A wire with eight sharp bends

A hard-walled strip of width 1 has mitred corners. Its centre line comes from infinity, turns 120° left at A, runs 3.5, turns 75° right at B, runs 1, turns 75° right at C, runs 3, turns 60° left at D, runs 1.5, turns 45° right at E, runs 1.5, turns 30° left at F, runs 3.5, turns 120° left at G, runs 1.5, turns 45° right at H, and goes on for ever. Bound the eigenvalues λₙ of −∇² below the continuum's edge π².

Bounds are rounded outwards (lower ones down, upper ones up). Gaps and binding energies come from the printed numbers.

A 60° sector of radius 2 fits into the outer corner at A, out to the inner corner. The first zero of J₃ is below 6.381, so λ₁ ≤ (6.381/2)² ≤ 10.18, too high to show binding.

Let the two leads start 1/4 beyond the first and last inner corners. Cut each lead off. A hard wall at the cut raises the levels. A Robin wall with the coefficient κ = √(t − ε), where t is that lead's threshold, can only lower any level that lies below the energy ε. With ε at the edge, finite elements (Lehmann–Goerisch from below, Ritz from above) bracket the count:

lead kept, in widths | Robin levels ≥ | hard levels ≤ | count | time
0 | 7.495, 7.818, 9.073, 9.677, 10.20 | 7.961, 8.545, 9.088, 9.681, 10.24 | 4 | 0.7 s
1/2 | 7.802, 7.870, 9.074, 9.677, 10.19 | 7.906, 8.050, 9.079, 9.680, 10.23 | 4 | 0.9 s
3/2 | 7.886, 7.902, 9.075, 9.677, 10.11 | 7.890, 7.926, 9.077, 9.679, 10.23 | 4 | 0.9 s

Putting ε at each level gives the lower bounds below, and trial tails that decay at the rate κ give the upper ones. Binding is the edge minus the upper bound.

n | κ | lower | upper | binding/edge | gap/binding
1 | 1.407 | 7.88768 | 7.88826 | 20.1% | 0.029%
2 | 1.396 | 7.9092 | 7.9172 | 19.8% | 0.41%
3 | 0.8906 | 9.07565 | 9.07612 | 8.04% | 0.059%
4 | 0.4371 | 9.67801 | 9.67840 | 1.94% | 0.20%

So exactly four levels lie below the edge. By the same method, a lone bend has its lowest level in [9.8597, 9.8599] at 30°, [9.8208, 9.8210] at 45°, [9.7195, 9.7199] at 60°, [9.5159, 9.5166] at 75° and [7.9131, 7.9186] at 120°. So by the upper bounds λ₁ binds 1.02 times as strongly as the sharpest bend alone. The table gives the trial probabilities (uncertified).

n | AB | BC | CD | DE | EF | FG | GH | both ends
1 | <0.1% | <0.1% | <0.1% | <0.1% | <0.1% | 48.8% | 48.3% | 2.9%
2 | 50.1% | <0.1% | <0.1% | <0.1% | <0.1% | <0.1% | <0.1% | 49.9%
3 | 27.3% | 39.9% | 31.7% | 0.6% | 0.1% | <0.1% | <0.1% | 0.4%
4 | 2.3% | 1.5% | 24.6% | 41.0% | 23.4% | 6.9% | 0.1% | 0.2%